Boundary terms in a cluster bound for the Kondo lattice model on the Lieb lattice at n = 1/2

Spin-½ electrons move on an infinite two-dimensional lattice with sites A, B and C in each cell. Each site i also has a localized spin ½, labelled i′. Each cell's bonds, with the far end's cell offset in brackets, are A–B, A–C, B–A(1,0), C–A(0,1). Coordination numbers are 4 for A, and 2 for B and C.

  H = −Σ_bonds t T_ij + Σ_sites J_K S_i·S_i′,

with T_ij = Σ_σ (c†_iσ c_jσ + h.c.), n_i = n_i↑ + n_i↓ and S_i the spin at i. Here t = 1 and J_K = 1. There are n = 1/2 electrons per site, or 3/2 per cell, and e is the ground-state energy per site.

Take the cluster A00 B00 C00 A01, with sites numbered 1 to 4 in that order. Sites are named by position, so B10 is site B of cell (1,0). Which equalities between the means of equivalent operators raise its lower bound on e most, starting from equal weights?

Bounds are rounded outwards (lower ones down, upper ones up), and a tiny safety margin can shift even round values. Gaps and percentages come from the printed numbers.

Averaging a ground state over the lattice's symmetries keeps its energy and gives equivalent terms equal means. The equivalent sites are B ~ C. So if a cluster operator h has the same total coefficient, for each type of term, as one cell of H − μ Σ n_i, then 3e − 1.5μ = ⟨h⟩, which is at least the lowest level λ of h over all sectors of particle number and Sᶻ. Each bound has its own best μ, and a cluster's means refer to a mixture of the lowest states of h with the right density. The cluster has the bonds 12 13 34. Equal weights give
  h = −(4/3)(T_12 + T_13 + T_34) + 0.5(S_1·S_1′ + S_4·S_4′) + (S_2·S_2′ + S_3·S_3′) − μ[0.5(n_1 + n_4) + (n_2 + n_3)],
and e ≥ −1.5060 at μ ≈ −1.49. The largest sector has 346 states. Some of the means that should agree are (uncertified)
  T_12 0.940, T_13 1.283, T_34 0.913;
  n_1 0.825, n_4 0.384;
  n_2 0.294, n_3 0.602.

Upper bounds come from trial states. Uncorrelated sites, filled at random so as to minimize just the on-site terms, have energy −0.375. A Fermi sea among frozen local spins (a net spin of 0.10 per site) gives e ≤ −1.1039. Separate strips holding 7/8 of the bonds, in matrix-product states of bond dimension 120, give e ≤ −1.0771. A gap is the distance from a lower bound to −1.1039, relative to the energy −0.375 + 1.1039 = 0.7289 gained over the uncorrelated sites.

If operators F and G are equivalent in the lattice, a multiple of F − G may be added to h, and the best one forces ⟨F⟩ = ⟨G⟩. We write X_ij = Σ_σ (c†_iσ c_jσ + h.c.) n_i,−σ, Y_ij = Σ_σ (c†_iσ c_jσ + h.c.)(n_i,−σ − n_j,−σ)² and S_ij = ½ c†_i σ c_j + h.c. (σ being the Pauli matrices). For the five types of operator whose means disagree most, among simple ones on up to three orbitals, imposing just the most violated relation gives
  S_1′·S_2′ − S_1′·S_3′, with mean 0.651: e ≥ −1.5019;
  n_1 S_1′·S_2′ − n_1 S_1′·S_3′, with mean 0.546: e ≥ −1.5023;
  Y_13 − Y_34, with mean 0.515: e ≥ −1.4826;
  n_1 − n_4, with mean 0.441: e ≥ −1.4787;
  X_13 − X_43, with mean 0.391: e ≥ −1.4803.
Each step below makes such trials and keeps the best, reoptimizing all coefficients. An arrow is a translation, and ~ another symmetry.
step | F | G | their sites | ⟨F⟩, ⟨G⟩ before | both after | lower bound | its rise as a share of the starting gap
1 | n_1 | n_4 | A00 → A01 | 0.825, 0.384 | 0.631 | −1.4787 | 6.8%
2 | n_3 | n_2 | C00 ~ B00 | 0.613, 0.256 | 0.433 | −1.4460 | 8.1%
3 | S_3′·S_13 | S_2′·S_12 | C00 A00 ~ B00 A00 | −0.049, −0.339 | −0.126 | −1.4267 | 4.8%
4 | S_1·S_1′ | S_4·S_4′ | A00 → A01 | −0.131, −0.240 | −0.149 | −1.4186 | 2.0%
5 | S_1′·S_13 | S_1′·S_12 | A00 C00 ~ A00 B00 | −0.049, −0.214 | −0.091 | −1.4161 | 0.6%
6 | S_1′·S_3′ | S_3′·S_4′ | A00 C00 ~ C00 A01 | 0.162, −0.286 | 0.029 | −1.4138 | 0.6%
7 | S_3·S_3′ | S_2·S_2′ | C00 ~ B00 | −0.083, −0.141 | −0.098 | −1.4087 | 1.3%
8 | S_3′·S_4′ | S_1′·S_2′ | C00 A01 ~ A00 B00 | 0.046, −0.197 | −0.003 | −1.4073 | 0.3%
9 | T_12 | T_13 | A00 B00 ~ A00 C00 | 0.989, 0.967 | 0.977 | −1.4064 | 0.2%
10 | n_2 S_2′·S_3′ | n_3 S_2′·S_3′ | B00 C00 ~ C00 B00 | −0.197, −0.239 | −0.196 | −1.4058 | 0.1%
11 | S_3′·S_13 | S_3′·S_34 | C00 A00 ~ C00 A01 | −0.101, −0.123 | −0.108 | −1.4056 | 0.05%
12 | n_4 S_1′·S_4′ | n_1 S_1′·S_4′ | A01 A00 ~ A00 A01 | −0.328, −0.369 | −0.324 | −1.4052 | 0.1%
13 | n_1 S_1′·S_2′ | n_4 S_3′·S_4′ | A00 B00 ~ A01 C00 | 0.009, −0.019 | −0.001 | −1.4050 | 0.05%
14 | n_3 S_3′·S_4′ | n_2 S_1′·S_2′ | C00 A01 ~ B00 A00 | 0.002, −0.013 | −0.002 | −1.4049 | 0.02%

At step 2 the largest mismatch, 0.612 between S_1′·S_2′ and S_1′·S_3′, would have gained 0.0038, against 0.0327 for the one kept. Steps 3, 5, 6, 8, 10, 11, 12, 13 and 14 bring in operators that h did not contain. Rounded to three decimals, the final certificate, at μ = −1.651, adds to h
  0.49(n_1 − n_4) + 1.149(n_3 − n_2) + 0.062(S_3′·S_13 − S_2′·S_12) + 0.439(S_1·S_1′ − S_4·S_4′) + 0.134(S_1′·S_13 − S_1′·S_12) + 0.011(S_1′·S_3′ − S_3′·S_4′) + 0.864(S_3·S_3′ − S_2·S_2′) + 0.018(S_3′·S_4′ − S_1′·S_2′) + 0.336(T_12 − T_13) + 0.074(n_2 S_2′·S_3′ − n_3 S_2′·S_3′) + 0.091(S_3′·S_13 − S_3′·S_34) + 0.058(n_4 S_1′·S_4′ − n_1 S_1′·S_4′) + 0.036(n_1 S_1′·S_2′ − n_4 S_3′·S_4′) + 0.033(n_3 S_3′·S_4′ − n_2 S_1′·S_2′).
With 0, 1, 2, … electrons the lowest levels are about −0.01, −1.31, −1.738, −1.738, −1.727, −0.67, 1.04, 4.65, 9.90. The proved minimum gives e ≥ [−1.7385 − 1.651 × 1.5]/3 = −1.4050. A separate certificate, not shown, has less rounded coefficients, and its own minimum over all particle numbers gives −1.4049.

Optimizing the weights of H's terms imposes 6 relations and gives −1.4109. Whole families (on any orbitals, primed or not), with d_i = n_i↑ n_i↓, P_ij = c†_i↑ c†_i↓ c_j↓ c_j↑ + h.c. and R_kij = c†_k↑ c†_k↓ (c_i↓ c_j↑ + c_j↓ c_i↑) + h.c., add to that:
family | more relations | lower bound | share of that gap closed
+ n_k S_i·S_j | 28 | −1.4049 | 2.0%
+ S_k·S_ij | 10 | −1.4061 | 1.6%
+ S_i·S_j | 10 | −1.4064 | 1.5%
+ d_k S_i·S_j | 28 | −1.4072 | 1.2%
+ n_i d_j | 6 | −1.4091 | 0.6%
+ X_ij | 6 | −1.4097 | 0.4%
+ d_k T_ij | 2 | −1.4097 | 0.4%
+ Y_ij | 2 | −1.4100 | 0.3%
+ P_ij | 2 | −1.4104 | 0.2%
+ n_i n_j | 2 | −1.4105 | 0.1%
+ the families on up to two orbitals together | 32 | −1.4058 | 1.7%
+ the families on up to three orbitals together | 104 | −1.4043 | 2.1%
The first eight families' largest mismatches at the optimized weights are n_1 S_1′·S_2′ 0.129 against n_1 S_1′·S_3′ −0.135; S_1′·S_13 −0.055 against S_1′·S_12 −0.198; S_1′·S_2′ 0.199 against S_1′·S_3′ −0.195; d_1 S_1′·S_2′ 0.020 against d_1 S_1′·S_3′ −0.023; n_1 d_4 0.017 against n_4 d_1 0.010; X_13 0.298 against X_12 0.274; d_4 T_13 0.018 against d_1 T_34 0.006; Y_13 0.488 against Y_12 0.439.
The families n_k T_ij, d_i, R_kij and d_i d_j, with eight relations in all, gain next to nothing alone and have no row. The last row took 11 s from a warm start, and the 14 chosen relations reach 99.4% of its gain over their starting point.

The gap 0.3004 of the best bound splits among the terms of H by the difference of their uncertified means:
term | coefficient per site | mean in the bound | in the best trial state | part of the gap
S_i·S_i′ on A | 1/3 | −0.1004 | −0.0304 | 0.023
S_i·S_i′ on B and C | 2/3 | −0.0974 | −0.0206 | 0.051
T_ij | −4/3 | 0.9794 | 0.8101 | 0.226

Result: −1.4043 ≤ e ≤ −1.1039, a gap of 41%. The lower bound comes from adding the families on up to three orbitals together, by a separate certificate that is not shown.